Moment hierarchy for a compass-type model on the face-centred cubic lattice, K = (−1, −1)

Spins 1/2 with Pauli matrices σ = (X, Y, Z) sit on the infinite face-centred cubic lattice. Its 3D cell has one site (A), and A(1,0,0) is A shifted by (1,0,0) cells. Each cell's six bonds form two symmetry classes:
class 1, K₁ = −1: x-bond A–A(1,0,0); y-bond A–A(0,1,1) (making sheets)
class 2, K₂ = −1: x-bonds A–A(0,1,0), A–A(1,0,1); y-bonds A–A(0,0,1), A–A(1,−1,0) (making a connected net)
H = Σ K σᵞᵢσᵞⱼ counts each bond once. Here γ is the bond's own axis. Bound the ground-state energy per site, e.

Bounds and proved ranges are rounded outwards (lower ends down, upper ends up). Gaps and percentages come from the printed numbers.

Let k₁, k₂ be the means of ⟨σᵞσᵞ⟩ over each class. Then e = −2k₁ − 4k₂. A symmetry that permutes the bonds' axes permutes X, Y and Z with them, by a rotation that includes time reversal if the permutation is odd. Squares give a first bound. Products are symmetrized, so that anticommuting strings cancel, and a string outside H is bounded by ±1.
Call A site 0 and A(1,0,0), A(−1,0,0), A(0,1,1), A(0,−1,−1), A(0,1,0), A(0,−1,0), A(1,0,1), A(−1,0,−1), A(0,0,1), A(0,0,−1), A(1,−1,0), A(−1,1,0) sites 1 to 12, with T₁ = X₀X₁+X₀X₂+Y₀Y₃+Y₀Y₄ and T₂ = X₀X₅+X₀X₆+X₀X₇+X₀X₈+Y₀Y₉+Y₀Y₁₀+Y₀Y₁₁+Y₀Y₁₂. For V = −8.4 + T₁ + T₂,
  0 ≤ V² = 70.56 − 16.8 T₁ − 16.8 T₂ + T₁² + 2T₁T₂ + T₂².
On average T₁ = 4k₁, T₂ = 8k₂, T₁² ≤ 8, T₁T₂ ≤ 16 and T₂² ≤ 32, so −67.2 k₁ − 134.4 k₂ ≥ −142.56.
Multiplying by 0.02976 gives e ≥ −4.24259 + R, with the remainder R = −0.00013 k₁ − 0.00026 k₂ (rounded away from zero). Since k₁ ≤ 1 and k₂ ≤ 1, R ≥ −0.00039. So e ≥ −4.2430.

Any state bounds e from above. These repeat a unit along the given cell vectors, perhaps with commuting or disjoint gates on top, so that interval arithmetic can evaluate them on the infinite lattice.
optimized unit | repeated by | e ≤
one unentangled spin | (1,0,0) (0,1,0) (0,0,1) | −3 + 10⁻⁶
one spin with 6 commuting gates exp(−iθSᶻSᶻ), one a bond, in local axes | (1,0,0) (0,1,0) (0,0,1) | −3.1256
one 16-site cluster | (2,1,1) (2,−2,0) (1,0,3) | −3.0644
one 16-site cluster joined by four 4-site gates | (3,−1,0) (1,−2,1) (0,2,2) | −3.0938

The matrix ⟨P†Q⟩ over any list of operators is positive semidefinite in every state. A ground state averaged over symmetries keeps its energy, so entries can be equated under translations and 8 point operations, and many vanish or coincide by spin symmetries and time reversal. Optimizing over the remaining entries, or moments, is a semidefinite program, whose dual certificate is verified in interval arithmetic. The list is centred on A, with 1 included, and reach is the sum of an operator's sites' distances from the centre, in bonds. For example, with A, A(1,0,0), A(0,1,1), A(0,1,0) as sites 0 to 3, the matrix's real part includes
P \ Q | X₀ | X₁ | X₃ | iZ₀Y₂
X₀ | 1 | k₁ | k₂ | k₁
X₁ | k₁ | 1 | ⟨X₁X₃⟩ | 0
X₃ | k₂ | ⟨X₁X₃⟩ | 1 | 0
iZ₀Y₂ | k₁ | 0 | 0 | 1

rung | operators added (how many) | moments | e ≥ | relative gap to −3.1256 | uncertified k₁, k₂ | seconds
1 | X, Y, Z to reach 1 (39); H's own bond strings to reach 1 (12) | 26 | −4.2427 | 36% | 0.71, 0.71 | <0.1
2 | X, Y, Z to reach 3 (441); H's own bond strings to reach 2 (36) | 429 | −4.2427 | 36% | 0.71, 0.71 | 0.7
3 | other Pauli strings on bonds to reach 2 (288) | 1203 | −3.2073 | 2.6% | 0.53, 0.54 | 3
4 | H's own bond strings to reach 3 (120) | 1679 | −3.2073 | 2.6% | 0.53, 0.54 | 5

Starting from rung 3's −3.2073, each group of operators is either dropped or extended by one shell:
operators | e ≥ if dropped | next reach (how many) | moments | e ≥ if extended
X, Y, Z | −3.3765 | not run | – | –
H's own bond strings | −3.2073 | 3 (120) | 1679 | −3.2073
other Pauli strings on bonds | −4.2427 | not run | – | –
Dropping other Pauli strings on bonds costs most, 1.0354 or 1267% of that rung's gap.

Rung 3 raises the −4.2430 worked out above to −3.2073, with a separate certificate that isn't printed. So −3.2073 ≤ e ≤ −3.1256, which is 0.1256 to 0.2073 below the unentangled state's −3. Diagonalizing 15 sites with periods (2,1,1) (2,−2,1) (1,−2,−2) gives an uncertified −3.2350, which the lower bound rules out for the infinite lattice. Minimizing and maximizing a mean under rung 3 and e ≤ −3.1256 bounds it too.
symmetry-averaged mean | rung 4, uncertified | best trial state | proved range
k₁ | 0.532 | 0.522 | 0.455 to 0.574
k₂ | 0.536 | 0.521 | 0.494 to 0.554

At other values of K₂, rung 3 and a state with commuting gates, its repeating unit and angles chosen afresh for each row, give these bounds, beside the rung's uncertified means:
K₂ | e ≥ | e ≤ | relative gap | k₁ | k₂
−1.75 | −4.8304 | −4.6970 | 2.8% | 0.51 | 0.54
−1.5 | −4.2867 | −4.1716 | 2.8% | 0.52 | 0.54
−1.25 | −3.7454 | −3.6475 | 2.7% | 0.52 | 0.54
−0.75 | −2.6741 | −2.6070 | 2.6% | 0.54 | 0.53
−0.5 | −2.1493 | −2.0943 | 2.6% | 0.56 | 0.52
0 | −1.2495 | −1.1211 | 11% | 0.62 | 0.00